Energy bounds for the spin-½ Heisenberg chain with bronze-mean bonds

An infinite chain has spins Sₙ of length ½ (ħ = 1). A bond of type A adds 0.25 Sₙ·Sₙ₊₁ to H, and one of type B adds Sₙ·Sₙ₊₁. The letters are those of the infinite word that A → AAAB, B → A generates. Bound the ground-state energy per site, e.

Bounds are rounded outwards (lower ones down, upper ones up). Gaps come from the printed bounds.

The word begins AAABAAABAAABAAAABAAABAAA. The letter counts transform by [[3, 1], [1, 0]], with leading eigenvalue (3 + √13)/2, so A and B have frequencies (1 + √13)/6 and (5 − √13)/6. Counting longer words in the substituted ones gives theirs likewise. Share each term equally among the windows of three spins that hold it. H is the sum of the windows' operators, so e is at least the mean of their lowest levels.

bonds | frequency | operator | lowest level
AA | (−2 + √13)/3 | 0.125 S₁·S₂ + 0.125 S₂·S₃ | −0.125
AB | (5 − √13)/6 | 0.125 S₁·S₂ + 0.5 S₂·S₃ | −(5 + 2√13)/32 ≈ −0.3816
BA | (5 − √13)/6 | 0.5 S₁·S₂ + 0.125 S₂·S₃ | −(5 + 2√13)/32 ≈ −0.3816

So e ≥ −0.2443.

On four spins equal shares give −0.2503. Shares may depend on the word, if they still add up along the chain. These optimized and rounded ones do better:

bonds | frequency | operator | lowest level
AAA | (−3 + √13)/2 | 0.05 S₁·S₂ + 0.15 S₂·S₃ + 0.05 S₃·S₄ | −(5 + 2√7)/80 ≈ −0.1286
AAB | (5 − √13)/6 | 0.05 S₁·S₂ + 0.1 S₂·S₃ + 0.3 S₃·S₄ | −(9 + 2√39)/80 ≈ −0.2686
ABA | (5 − √13)/6 | 0.1 S₁·S₂ + 0.4 S₂·S₃ + 0.1 S₃·S₄ | −(3 + 2√3)/20 ≈ −0.3232
BAA | (5 − √13)/6 | 0.3 S₁·S₂ + 0.1 S₂·S₃ + 0.05 S₃·S₄ | −(9 + 2√39)/80 ≈ −0.2686

So e ≥ −0.2390.

On five spins equal shares give −0.2379. These optimized and rounded ones do better:

bonds | frequency | operator | lowest level
AAAA | (−7 + 2√13)/3 | 0.02 S₁·S₂ + 0.1 S₂·S₃ + 0.1 S₃·S₄ + 0.03 S₄·S₅ | −0.1190
AAAB | (5 − √13)/6 | 0.02 S₁·S₂ + 0.08 S₂·S₃ + 0.02 S₄·S₅ | −(4 + √13)/100 ≈ −0.0761
AABA | (5 − √13)/6 | 0.04 S₁·S₂ + 0.12 S₂·S₃ + 0.48 S₃·S₄ + 0.09 S₄·S₅ | −0.4004
ABAA | (5 − √13)/6 | 0.1 S₁·S₂ + 0.48 S₂·S₃ + 0.12 S₃·S₄ + 0.05 S₄·S₅ | −0.4086
BAAA | (5 − √13)/6 | 0.02 S₁·S₂ + 0.02 S₂·S₃ + 0.08 S₃·S₄ + 0.03 S₄·S₅ | −0.0786

So e ≥ −0.2324.

From above, cut the chain into blocks in symmetrized ground states, so that cut bonds average to zero. For example, open blocks have ground energies −0.188 for A, −0.750 for B, −0.404 for AAA, −0.948 for AAB and −0.808 for ABA. Optimized cuts give e ≤ −0.217 for blocks of up to 2 spins, −0.2239 for 4, −0.2252 for 6, −0.2257 for 8, −0.2260 for 10, −0.2263 for 12 and −0.2264 for 14. With up to six, the main blocks are AABAA (28% of the spins), BAAAB (28%) and AAAB (18%). After 6 substitutions A and B become blocks of 1549 and 469 spins that tile the chain with the frequencies of A and B. On them, matrix-product states of bond dimension 16 have energies of at most −352.19 and −106.08, so the mean energy over the mean length gives e ≤ −0.2272.

In the optimized lower bounds below, each window may pass to the next any operator on their common spins, which can beat the shares printed above. A gap is the distance to −0.2272, as a fraction of |e| ≈ 0.2272.

spins | words | equal shares | gap | optimized | gap | time
3 | 3 | −0.2443 | 7.5% | −0.2443 | 7.5% | 0.1 s
4 | 4 | −0.2503 | 10% | −0.2379 | 4.7% | 0.1 s
5 | 5 | −0.2379 | 4.7% | −0.2319 | 2.1% | 0.3 s
6 | 6 | −0.239 | 5.2% | −0.2296 | 1.1% | 0.5 s
7 | 7 | −0.2353 | 3.6% | −0.2287 | 0.66% | 1 s
8 | 8 | −0.2351 | 3.5% | −0.2285 | 0.57% | 3 s

Hence −0.2285 ≤ e ≤ −0.2272. The lower bound comes from the optimized windows of eight spins in this table, by a separate certificate that is not printed.